Proving Temple's hypothesis for ¹A₁, ³A₁ and ³E in LiH₃⁴⁺ (tall pyramid, R = 1.5 bohr)

Two electrons move in the continuum around fixed nuclei: H(1), H(2) and H(3) form an equilateral triangle of side R, and Li is 3R/2 from each of them, where R = 1.5. In atomic units Ĥ = h₁ + h₂ + 1/r₁₂, with h = −∇²/2 − 3/r_Li − 1/r_H(1) − 1/r_H(2) − 1/r_H(3). Energies omit the nuclear repulsion, 3·1/1.5 + 3·3/2.25 = 6. The point group is C3v, with Li at (0, 0, 1.04), H(1) at (0.87, 0, −1.04), H(2) at (−0.43, 0.75, −1.04) and H(3) at (−0.43, −0.75, −1.04). In each of the sectors ¹A₁ (totally symmetric), ³A₁ and ³E (transforming like x), the levels are E₀ ≤ E₁ ≤ …, with each multiplet counted once. How much repulsion must a bound on E₁ keep for Temple's inequality to bound E₀?

Bounds are rounded outwards (lower ones and ρ down, upper ones up). Gaps and widths come from the printed numbers, and the gaps are rounded up.

For a normalized ψ of K symmetrized correlated Gaussians, λ = ⟨Ĥ⟩ is an upper bound and r = (Ĥ − λ)ψ is the residual. If λ < ρ ≤ E₁, then (Ĥ − E₀)(Ĥ − ρ) ≥ 0, which gives Temple's E₀ ≥ λ − ‖r‖²/(ρ − λ). Even with half its kinetic energy, h is certified to stay above −11.9. So with T the electrons' kinetic energy and any s > 0, Ĥ + c ≥ (T + s)/2 for c = 23.8 + s/2. Dividing the product by Ĥ + c discounts the residual's short wavelengths, and gives the weighted bound E₀ ≥ λ − μ(ρ + c)/(ρ − λ) for a certified μ ≥ 2⟨r|(T + s)⁻¹|r⟩. Both norms are rounded up far enough to cover the rounding of λ.

The states of h below −0.91 are counted by the eigenvalues above 1 of its Birman–Schwinger kernel. Expanding that in 2024 Sturmians, with a bound on the rest, shows that eigenvalue number 28 is at most 0.955, so there are only 27: 10×a₁ + 8×e + a₂. Gaussian orbitals |i⟩ approximate those, and 2×e + 2×a₁ more, marked °, allow for correlation. Bounds on their residuals prove h ≥ Σ eᵢ|i⟩⟨i| − 0.91(1 − P), where P projects on all 33. These are the main ones used below, with their radius about the centre of charge, their mean inverse distance from each kind of centre (which shows where they sit) and their e:

orbital | √⟨r²⟩ | ⟨1/r_Li⟩ | ⟨1/r_H(1)⟩ | e
1a₁ | 1.16 | 2.99 | 0.45 | −5.845
2a₁ | 1.38 | 0.60 | 0.95 | −3.483
1e | 1.68 | 0.63 | 0.66 | −2.581
3a₁ | 1.75 | 0.76 | 0.66 | −2.244
4a₁ | 2.4 | 0.80 | 0.35 | −2.094
2e | 2.0 | 0.66 | 0.60 | −2.030
5a₁ | 2.8 | 0.43 | 0.47 | −1.652
3e | 2.5 | 0.43 | 0.46 | −1.586
4e | 3.3 | 0.38 | 0.36 | −1.359
6a₁ | 3.1 | 0.44 | 0.46 | −1.300
6e | 3.4 | 0.36 | 0.36 | −1.128
7e | 3.8 | 0.34 | 0.33 | −1.087
11a₁° | 2.4 | 1.53 | 0.52 | −0.583
10e° | 2.6 | 0.96 | 0.65 | −0.355

Without repulsion a configuration has its bare energy, the sum of its e. A state with an electron outside P is only known to lie above −5.845 − 0.91 = −6.755, a ceiling on every bound from these orbitals. Bazley's projection restores part of the repulsion: by Cauchy–Schwarz, 1/r₁₂ is at least the operator that is (Q r₁₂ Q)⁻¹ on a set Q of configurations and 0 elsewhere, so that replacement lowers every level. A bound is set either by an eigenvalue of the matrix inside Q or by something left outside. Q starts from the lowest two configurations. Each later step adds the lowest one outside if that holds the bound down, and otherwise the one that gains most at that step. The first few give a certificate: with their bare energies D on a diagonal and a rounded matrix M ≥ Q r₁₂ Q, completing squares in D + M⁻¹ − x leaves as many negative ones as there are eigenvalues below x. That is done with the exact M⁻¹ and shown rounded, without terms under 0.0005, and rounding M and x can leave it a little below the table's row for the same configurations. The conclusions use each table's last row, and not these short certificates. Each table also shows how far below λ the two bounds on E₀ fall with that ρ, rounded up.

¹A₁ has 12·13/2 (a₁⊗a₁) + 10·11/2 (e⊗e) + 1·2/2 (a₂⊗a₂) = 134 configurations. With K = 128 (33 s), λ = −9.9863289, ‖r‖² = 0.368, s = 5, c = 26.3 and μ = 3.41×10⁻⁶.

added to Q | its bare energy | ρ set by | ρ | ρ − λ | Temple gap | weighted gap
nothing |  | 1a₁ 2a₁ | −9.328 | 0.6583289 | 0.559 | 0.0000880
(1a₁)² | −5.845 − 5.845 = −11.690 | 1a₁ 2a₁ | −9.328 | 0.6583289 | 0.559 | 0.0000880
1a₁ 2a₁ | −5.845 − 3.483 = −9.328 | Q's matrix | −8.825 | 1.1613289 | 0.317 | 0.0000514
1a₁ 3a₁ | −5.845 − 2.244 = −8.089 | Q's matrix | −8.801 | 1.1853289 | 0.311 | 0.0000504
1a₁ 5a₁ | −5.845 − 1.652 = −7.497 | Q's matrix | −8.798 | 1.1883289 | 0.310 | 0.0000503
1a₁ 6a₁ | −5.845 − 1.300 = −7.145 | Q's matrix | −8.795 | 1.1913289 | 0.309 | 0.0000502
1a₁ 11a₁° | −5.845 − 0.583 = −6.428 | Q's matrix | −8.790 | 1.1963289 | 0.308 | 0.0000500
all 134 |  | Q's matrix | −8.773 | 1.2133289 | 0.304 | 0.0000493

Dropping the repulsion already gives ρ > λ. For the first three, with x = −8.802:

rows of M | rows of M⁻¹, to four decimals | diagonal of D + M⁻¹ − x
0.736  −0.138  −0.098 | 1.3943  0.1197  0.0985 | −1.4937
−0.138  2.036  −0.521 | 0.1197  0.5361  0.1440 | 0.0101
−0.098  −0.521  2.021 | 0.0985  0.1440  0.5367 | 1.2497

The quadratic form is about −1.494(v₁ − 0.080v₂ − 0.066v₃)² + 1.256(v₃ + 0.121v₂)² + 0.0013v₂². Outside Q nothing is below 1a₁ 4a₁ at −7.939, so E₁ ≥ −8.802, against the table's −8.801.

³A₁ has 12·11/2 (a₁⊗a₁) + 10·9/2 (e⊗e) = 111 configurations. With K = 256 (150 s), λ = −8.8067180, ‖r‖² = 0.200, s = 5, c = 26.3 and μ = 9.66×10⁻⁷.

added to Q | its bare energy | ρ set by | ρ | ρ − λ | Temple gap | weighted gap
nothing |  | 1a₁ 3a₁ | −8.089 | 0.7177180 | 0.279 | 0.0000246
1a₁ 2a₁ | −5.845 − 3.483 = −9.328 | 1a₁ 3a₁ | −8.089 | 0.7177180 | 0.279 | 0.0000246
1a₁ 3a₁ | −5.845 − 2.244 = −8.089 | 1a₁ 4a₁ | −7.939 | 0.8677180 | 0.231 | 0.0000205
1a₁ 4a₁ | −5.845 − 2.094 = −7.939 | Q's matrix | −7.579 | 1.2277180 | 0.163 | 0.0000148
1a₁ 6a₁ | −5.845 − 1.300 = −7.145 | Q's matrix | −7.561 | 1.2457180 | 0.161 | 0.0000146
1a₁ 11a₁° | −5.845 − 0.583 = −6.428 | Q's matrix | −7.546 | 1.2607180 | 0.159 | 0.0000144
3a₁ 4a₁ | −2.244 − 2.094 = −4.338 | Q's matrix | −7.545 | 1.2617180 | 0.159 | 0.0000144
all 111 |  | Q's matrix | −7.531 | 1.2757180 | 0.157 | 0.0000143

Dropping the repulsion already gives ρ > λ. For the first three, with x = −7.58:

rows of M | rows of M⁻¹, to four decimals | diagonal of D + M⁻¹ − x
2.081  −0.467  −0.067 | 0.5069  0.1140  0.0233 | −1.2411
−0.467  2.093  −0.083 | 0.1140  0.5043  0.0266 | −0.0047
−0.067  −0.083  1.861 | 0.0233  0.0266  0.5394 | 0.1804

The quadratic form is about −1.241(v₁ − 0.092v₂ − 0.019v₃)² + 0.181(v₃ + 0.159v₂)² + 0.0012v₂². Outside Q nothing is below 1a₁ 5a₁ at −7.497, so E₁ ≥ −7.58, against the table's −7.579.

³E has 12·10 (a₁⊗e) + 10·9/2 (e⊗e) + 10·1 (e⊗a₂) = 175 configurations. With K = 256 (140 s), λ = −7.883433, ‖r‖² = 0.324, s = 5, c = 26.3 and μ = 7.82×10⁻⁶.

added to Q | its bare energy | ρ set by | ρ | ρ − λ | Temple gap | weighted gap
nothing |  | 1a₁ 2e | −7.875 | 0.008433 | 38.5 | 0.017086
1a₁ 1e | −5.845 − 2.581 = −8.426 | 1a₁ 2e | −7.875 | 0.008433 | 38.5 | 0.017086
1a₁ 2e | −5.845 − 2.030 = −7.875 | 1a₁ 3e | −7.431 | 0.452433 | 0.717 | 0.000327
1a₁ 3e | −5.845 − 1.586 = −7.431 | Q's matrix | −7.348 | 0.535433 | 0.606 | 0.000277
1a₁ 7e | −5.845 − 1.087 = −6.932 | Q's matrix | −7.341 | 0.542433 | 0.598 | 0.000274
1a₁ 10e° | −5.845 − 0.355 = −6.200 | Q's matrix | −7.333 | 0.550433 | 0.589 | 0.000270
1a₁ 6e | −5.845 − 1.128 = −6.973 | Q's matrix | −7.328 | 0.555433 | 0.584 | 0.000268
all 175 |  | Q's matrix | −7.305 | 0.578433 | 0.561 | 0.000257

Dropping the repulsion already gives ρ > λ. For the first three, with x = −7.349:

rows of M | rows of M⁻¹, to four decimals | diagonal of D + M⁻¹ − x
1.982  −0.457  −0.051 | 0.5316  0.1161  0.0109 | −0.5454
−0.457  2.094  −0.013 | 0.1161  0.5029  0.0047 | −0.0231
−0.051  −0.013  2.624 | 0.0109  0.0047  0.3813 | 0.2993

The quadratic form is about −0.545(v₁ − 0.213v₂ − 0.020v₃)² + 0.300(v₃ + 0.024v₂)² + 0.0015v₂². Outside Q nothing is below 1a₁ 4e at −7.204, so E₁ ≥ −7.349, against the table's −7.348.

Below, E₀ is enclosed by λ and the smallest gap. Separate Ritz calculations bound E₁ from above. The width of E₀'s enclosure is given relative to the ionization energy (the ion's ground energy, from a separate trial function, less this level's upper bound: −5.843 + 9.986 = 4.143 for ¹A₁, −5.843 + 8.806 = 2.963 for ³A₁, −5.843 + 7.883 = 2.040 for ³E).

sector | leading configurations of E₀ → E₁ (uncertified) | E₀ | width | E₁ | E₁ − E₀
¹A₁ | (1a₁)² (95%) → 1a₁ 2a₁ (95%) | [−9.9863782, −9.9863289] | 0.0012% | [−8.773, −8.748] | [1.213, 1.239]
³A₁ | 1a₁ 2a₁ (98%) → 1a₁ 3a₁ (89%) | [−8.8067323, −8.8067180] | 0.00048% | [−7.531, −7.509] | [1.275, 1.298]
³E | 1a₁ 1e (93%) → 1a₁ 2e (89%) | [−7.883690, −7.883433] | 0.013% | [−7.305, −7.280] | [0.578, 0.604]

The second Ritz value of ψ's Gaussians, −8.746 in ¹A₁ and −7.491 in ³A₁, is above E₁ and would be a false ρ. The lowest triplet is ³A₁, as the same methods give ³E ≥ −7.883690 and at least −6.755 in every other sector.